Building a superpotential for the Hulthén potential in two dimensions, one function at a time

In the continuum in two dimensions, H = −½∇² + V(r) in atomic units, with V(r) = −0.05/(e^(0.05r) − 1). Bound the lowest level E with m = 0 and with |m| = 2 by factorizing H. Errors are relative to the binding energy.

Bounds are rounded outwards (lower ones down, upper ones up). Errors come from the printed numbers, unless stated otherwise; those marked "under" are worst cases, rounded up.

For m = 0 and any φ(r), let A = d/dr − 1/(2r) + φ. On reduced radial functions H = ½A†A + L, where L = V + ½(φ′ + φ/r − φ²), so E ≥ inf L (Barta), as A†A ≥ 0. If the solution of Au = 0 has a finite norm and energy, it gives the upper bound ⟨L⟩. Maximizing inf L is a convex problem. Of 27 candidate terms, each step adds the one that does best and can be rounded and proved in interval arithmetic, with near ties going to the shorter formula. A few of the others, picked by rank, are compared with it, using unrounded and uncertified optima. The tables give each step's bounds, L at a few radii, and the time to round and prove the lower bound. Errors are measured from the middle of the node count's interval.

1. Alone, a constant leaves an error of 1.3%. Using 1/(2 + r) instead would make it 18 times as large, and using e^(−0.5r) instead would make it 20 times as large. With φ = 2, L = 1/r − 2 − 0.05/(e^(0.05r) − 1) ≥ −2, tightest at r = ∞. Here u = √r exp(−2r).
2. Adding 1/(2 + r) removes 90% of the error. That gain would be 99% as large with e^(−0.5r), under 1% with r/(4 + r²) and under 1% with 1/r. With φ = 1.9887 + 0.025/(2 + r), L = 0.99435/r − 1.977463845 − 0.05/(e^(0.05r) − 1) + 0.0125/(r(2 + r)) − 0.0497175/(2 + r) − 0.0128125/(2 + r)² ≥ −1.9776, tightest at r ≈ 0.21 and ∞. Here u = √r (2 + r)^(−0.025) exp(−1.9887r).
3. Adding r e^(−0.5r) removes 96% of the error. That gain would be 96% as large with r/(4 + r²), 74% with r/√(0.25 + r²) and under 1% with 1/√r. With φ = 1.9875 + 0.025/(2 + r) + 0.0061r e^(−0.5r), L = 0.99375/r − 1.975078125 − 0.05/(e^(0.05r) − 1) + 0.0125/(r(2 + r)) − 0.0496875/(2 + r) + 0.0061e^(−0.5r) − 0.01364875r e^(−0.5r) − 0.0128125/(2 + r)² − 0.0001525r e^(−0.5r)/(2 + r) − 0.000018605r²e^(−r) ≥ −1.975199, tightest at r ≈ 0.50.
4. Adding e^(−0.5r) removes 49% of the error. That gain would be 93% as large with r/√(0.25 + r²). With φ = 1.9875 + 0.036/(2 + r) + 0.0059r e^(−0.5r) − 0.005477e^(−0.5r), φ′ = −0.036/(2 + r)² + 0.00295(2 − r)e^(−0.5r) + 0.0027385e^(−0.5r) and L ≥ −1.975153, tightest at r ≈ 0.11 and 0.77.

A validated node count gives −1.97510417 < E < −1.97510416.
step | lower | error | upper | error | L(0.03) | L(0.17) | L(0.42) | L(0.84) | L(2) | time
1 | −2 | 1.3% | −1.975104163 | under 4×10⁻⁷% | −1.975 | −1.975 | −1.975 | −1.975 | −1.975 | 6 ms
2 | −1.9776 | 0.13% | −1.9751028 | 0.000069% | −1.9631 | −1.9775 | −1.9764 | −1.9732 | −1.9674 | 30 ms
3 | −1.975199 | 0.0048% | −1.975104132 | 1.7×10⁻⁶% | −1.975145 | −1.975152 | −1.975194 | −1.975098 | −1.97312 | 70 ms
4 | −1.975153 | 0.0025% | −1.975104156 | under 8×10⁻⁷% | −1.974974 | −1.975139 | −1.975118 | −1.975149 | −1.97398 | 90 ms

Refitting without one term multiplies the final unrounded error by 170 (a constant), 6.6 (1/(2 + r)), 36 (r e^(−0.5r)) and 2.0 (e^(−0.5r)).

For |m| = 2, L = V + ½(φ′ + 5φ/r − φ²).

1. Alone, 1/(20 + r) leaves an error of 14%. Using e^(−0.05r) instead would make it 1.3 times as large, and using 1/√r instead would make it 2.5 times as large. With φ = 10/(20 + r), L = −0.05/(e^(0.05r) − 1) + 25/(r(20 + r)) − 55/(20 + r)² ≥ −0.0643, tightest at r ≈ 5.5. Here u = r^(5/2) (20 + r)⁻¹⁰.
2. Adding r/(400 + r²) removes 96% of the error. That gain would be 97% as large with r e^(−0.0025r²). With φ = 8.2/(20 + r) + 5.88r/(400 + r²), L = −0.05/(e^(0.05r) − 1) + 20.5/(r(20 + r)) + 17.64/(400 + r²) − 37.72/(20 + r)² − 48.216r/((20 + r)(400 + r²)) − 23.1672r²/(400 + r²)² ≥ −0.05684, tightest at r ≈ 4.0 and 8.9. Here u = r^(5/2) (20 + r)^(−8.2) (400 + r²)^(−2.94).
3. Adding a constant removes 90% of the error. That gain would be 68% as large with r e^(−0.0025r²). With φ = 1.32/(20 + r) + 0.73r/(400 + r²) + 0.33612, L = 0.8403/r − 0.0564883272 − 0.05/(e^(0.05r) − 1) + 3.3/(r(20 + r)) − 0.4436784/(20 + r) + 2.19/(400 + r²) − 0.2453676r/(400 + r²) − 1.5312/(20 + r)² − 0.9636r/((20 + r)(400 + r²)) − 0.99645r²/(400 + r²)² ≥ −0.056594, tightest at r ≈ 4.5 and 11.

A validated node count gives −0.0565657477 < E < −0.0565657476.
step | lower | error | upper | error | L(2) | L(4.5) | L(7.2) | L(11) | L(20) | time
1 | −0.0643 | 14% | −0.0544 | 3.8% | −0.0209 | −0.0630 | −0.0621 | −0.0521 | −0.0322 | 10 ms
2 | −0.05684 | 0.48% | −0.056547 | 0.033% | −0.05520 | −0.05681 | −0.05678 | −0.05663 | −0.04961 | 30 ms
3 | −0.056594 | 0.050% | −0.056565697 | 0.000090% | −0.056121 | −0.056594 | −0.056577 | −0.056592 | −0.056118 | 60 ms

At step 2 the dual optimum (uncertified), the lowest-energy distribution that these terms can't rule out, puts probabilities 0.30 and 0.70 at r ≈ 3.7 and 9.1. Its ⟨r⟩ ≈ 7.48 and ⟨V⟩ ≈ −0.135 compare with the true 7.59 and −0.135.

These factorizations alone put the excitation energy between 1.918510 and 1.918588.